4 particles with the Yukawa repulsion exp(−2r)/r in a periodic 3D cell

4 identical classical particles lie in a periodic cell of volume 4, which is a 2 : 2 : 1 box. They and their images interact by v(r) = exp(−2r)/r. Enclose e₀, the least value of the energy per particle e.

Bounds, including those on the frustration, are rounded outwards (lower ones down, upper ones up). Gaps come from the printed bounds.

The edges are 2, 2, 1, and the wave exp(2πik·x) with indices (n₁ n₂ n₃) has k² = q/4, where q = n₁² + n₂² + 4n₃². Take Ewald's split v = s + w with s = ∫ exp(−τr²) exp(−1/τ) dτ/√(πτ) over τ > π, and let a hat denote the Fourier transform. Then e = b + ½ Σ s(r) + ½ Σ m ŵ(k). The first sum is over a particle's partners and images, averaged over particles, and the second over k ≠ 0, with m = |Σ exp(2πik·x)|²/16. The constant is b = [ŵ(0) − w(0)]/2 = 0.8401218029. Both sums are nonnegative, and a particle's own images give 0.00944, so e₀ ≥ 0.8495.

A Bravais lattice fits if its reciprocal basis has integer indices with determinant ±4. The best found are:
basis | q | first three r (partners) | ½ Σ s | ½ Σ m ŵ | e, at most
(0 2 0) (2 −1 0) (1 0 1) | 4, 5, 5 | 1 (2), 1.118 (4), 1.146 (4) | 0.0227233474 | 0.0219905212 | 0.884835672
(0 2 0) (2 0 0) (1 1 1) | 4, 4, 6 | 1 (2), 1.118 (8), 1.414 (4) | 0.02381 | 0.02379 | 0.88773
(2 0 0) (1 0 1) (1 −2 0) | 4, 5, 5 | 1 (4), 1.225 (8), 1.414 (4) | 0.02463 | 0.02303 | 0.88779
(0 2 0) (2 0 0) (1 0 1) | 4, 4, 5 | 1 (4), 1.118 (4), 1.414 (4) | 0.02660 | 0.02567 | 0.89240
The best of 304 numerical descents is lower by 0.000240774. Its fractional coordinates are about (0 0 0), (0.28 0.5 0), (0.5 0 0.5), (0.78 0.5 0.5). A particle's nearest partners average 2 at 1.00, 4 at 1.12, 2 at 1.15 and 4 at 1.20, and its verified energy gives e₀ ≤ 0.884594898.

Following Delsarte and Yudin, move a function g(x) = Σ g_k cos(2πk·x)/4 from the first sum to the second. Both stay nonnegative if g lies below s summed over images and g_k ≥ −ŵ(k), and the bound rises by [g₀ − g(0)]/2. Linear programs find g, and Taylor bounds on boxes prove the inequality. Gaps are relative to the 0.0445 between b and the upper bound. Unused waves have g_k = 0, so their ½ Σ m ŵ is dropped, which is listed for the best trial on the same scale. The relaxed (dual) optimum can give an unused wave an impossible m ≤ −0.002, and the first with k² < 5.5 is named.
q up to | waves | lower bound | gap | dropped | violated | seconds
1 | 4 | 0.8610 | 53% | 49% | m(0 0 1) = −0.50 | 0.06
2 | 8 | 0.8610 | 53% | 49% | m(0 0 1) = −0.50 | 0.1
4 | 14 | 0.8685 | 36% | 28% | m(2 2 0) = −0.33 | 0.2
9 | 70 | 0.8845815 | 0.030% | under 0.1% | – | 0.4 (second of two passes)
14 | 118 | 0.884593964 | 0.0021% | under 0.1% | – | 0.09
18 | 168 | 0.884594822 | 0.00017% | under 0.1% | – | 0.1
So 0.884594822 ≤ e₀ ≤ 0.884594898. The smallest gaps also reflect the solver's tolerance, which tightens from row to row.

Some waves of the best certificate, with m averaged over those related by symmetry (uncertified; 0 means zero within the solvers' tolerance):
indices | number | q | k | ŵ | ŵ + g_k | m, relaxed | m, trial
(1 0 0) | 4 | 1 | 0.500 | 0.300 | 0.169 | 0 | 0
(1 1 0) | 4 | 2 | 0.707 | 0.0800 | 0.00036 | 0 | 0
(0 0 1) | 2 | 4 | 1.000 | 0.00908 | 0.00499 | 0 | 0
(2 0 0) | 4 | 4 | 1.000 | 0.00908 | 0 | 0.52 | 0.52
(1 0 1) | 8 | 5 | 1.118 | 0.00338 | 0 | 0.20 | 0.20
(2 1 0) | 8 | 5 | 1.118 | 0.00338 | 0 | 0.48 | 0.48
(1 1 1) | 8 | 6 | 1.225 | 0.00130 | 0 | 0.61 | 0.61
(2 0 1) | 8 | 8 | 1.414 | 0.000206 | 0.00023 | 0 | 0
(2 2 0) | 4 | 8 | 1.414 | 0.000206 | 0 | 0.047 | 0.047

The infinite fcc crystal has e = 0.880169541. This cell provably frustrates it, by between 0.00442 and 0.00443 per particle.